Three to six bosons of nucleon mass with a Yukawa force: energy bounds

N bosons of nucleon mass move in the three-dimensional continuum at zero total momentum, with H = Σpᵢ²/2m + Σv(rᵢⱼ) and
v(r) = −83.6 exp(−r)/r.
Energies are in MeV and lengths in fm, with ħ²/m = 41.47. N = 3 and 4 model the triton and ⁴He, whose spin and isospin allow a symmetric function of space; N = 5 and 6 are not nuclei. Bound the ground-state energy E for N = 3 to 6, and decide which clusters are stable.

Bounds and ranges are rounded outwards (lower ends down, upper ends up), with pair levels rounded down, and ⟨h⟩ and its terms up. Percentages come from the printed numbers, and those after ≤ are rounded up.

Pair bounds. E is at least the number of pairs times the lowest level of h = −a∇² + v. Dropping each pair's overall motion gives a = 41.47/(N − 1); the Hall–Post identity Σ(pᵢ − pⱼ)² = NΣpᵢ² − (Σpᵢ)² drops nothing and gives a = 82.94/N. From above, exp(−Σrᵢⱼ²/2Ns) gives each pair ⟨h⟩ = 3a/4s + ⟨v⟩. Percentages are gaps to the best upper bound, relative to its size.

N = 3. With a = 20.735, E ≥ 3 × (−25.27) = −75.81 (218%); with a ≈ 27.65, E ≥ 3 × (−10.65) = −31.95 (34%, 0.01 s). At s = 0.794, E ≤ 3 × (26.12 − 28.49) = −7.11; a function of Σrᵢⱼ² reaches −18.76.

N = 4. With a ≈ 13.82, E ≥ 6 × (−60.3) = −361.8 (207%); with a = 20.735, E ≥ 6 × (−25.3) = −151.8 (29%, 0.01 s). At s = 0.312, E ≤ 6 × (49.85 − 63.09) = −79.44; a function of Σrᵢⱼ² reaches −102.23.

N = 5. With a ≈ 10.37, E ≥ 10 × (−98.6) = −986.0 (193%); with a = 16.588, E ≥ 10 × (−42.2) = −422.0 (26%, 0.02 s). At s = 0.175, E ≤ 10 × (71.10 − 97.79) = −266.90; a function of Σrᵢⱼ² reaches −303.62.

N = 6. With a = 8.294, E ≥ 15 × (−138.2) = −2073.0 (183%); with a ≈ 13.82, E ≥ 15 × (−60.3) = −904.5 (23%, 0.01 s). At s = 0.113, E ≤ 15 × (91.75 − 133.25) = −622.50; a function of Σrᵢⱼ² reaches −675.90.

Upper bounds from sums of K Gaussians exp(−Σcᵢⱼrᵢⱼ²), symmetrized as needed:
system | K | E ≤ | gap to the best lower bound | time
N = 3 | 1 | −7.12 | 104% | 0.01 s
N = 3 | 4 | −23.34 | 36% | 0.1 s
N = 3 | 12 | −23.84 | 34% | 0.4 s
N = 3 | 32 | −23.85 | 34% | 2.8 s
N = 4 | 1 | −79.4 | 62% | 0.02 s
N = 4 | 4 | −116.9 | 30% | 0.4 s
N = 4 | 10 | −117.7 | 29% | 1.6 s
N = 4 | 24 | −117.7 | 29% | 11 s
N = 5 | 1 | −267.0 | 46% | 0.04 s
N = 5 | 2 | −330.7 | 27% | 1.0 s
N = 5 | 6 | −335.7 | 26% | 6.5 s
N = 5 | 14 | −336.0 | 26% | 32 s
N = 6 | 1 | −622.6 | 38% | 0.2 s
N = 6 | 2 | −726.0 | 24% | 7.8 s
N = 6 | 4 | −731.6 | 24% | 27 s
N = 6 | 7 | −732.7 | 23% | 106 s
Temple's inequality is not used, as it needs ⟨H²⟩, which for this potential and these states was not available in closed form.

Uncertified moments, in h's lowest level / in the last trial state:
N | ⟨T⟩ | rms r | R: probability of r < R
3 | 115.8 / 104.7 | 1.662 / 1.608 | 0.45: 0.098 / 0.077; 1.2: 0.511 / 0.488; 3.2: 0.953 / 0.966
4 | 384.0 / 345.6 | 1.053 / 1.004 | 0.31: 0.101 / 0.073; 0.77: 0.495 / 0.467; 2: 0.954 / 0.974
5 | 880.6 / 789.4 | 0.7838 / 0.7452 | 0.24: 0.103 / 0.071; 0.59: 0.503 / 0.472; 1.4: 0.942 / 0.968
6 | 1670 / 1492 | 0.6285 / 0.5968 | 0.19: 0.097 / 0.064; 0.47: 0.493 / 0.459; 1.2: 0.958 / 0.981
Dividing ⟨h⟩'s excess by h's even-parity gap bounds the chance that a pair is outside that level: (−7.950 + 10.65)/10.65 ≤ 26% for N = 3, (−19.61 + 25.3)/25.3 ≤ 23% for N = 4, (−33.60 + 42.2)/42.2 ≤ 21% for N = 5 and (−48.84 + 60.3)/60.3 ≤ 20% for N = 6.

Results. Two particles have energy in [−0.94125, −0.94124] MeV. For N = 3, −31.95 ≤ E ≤ −23.85: it is 22.9 to 31.1 MeV below its lowest break-up threshold. For N = 4, −151.8 ≤ E ≤ −117.7: it is 85 to 128 MeV below its lowest break-up threshold. For N = 5, −422.0 ≤ E ≤ −336.0: it is 184 to 305 MeV below its lowest break-up threshold. For N = 6, −904.5 ≤ E ≤ −732.7: it is 310 to 569 MeV below its lowest break-up threshold.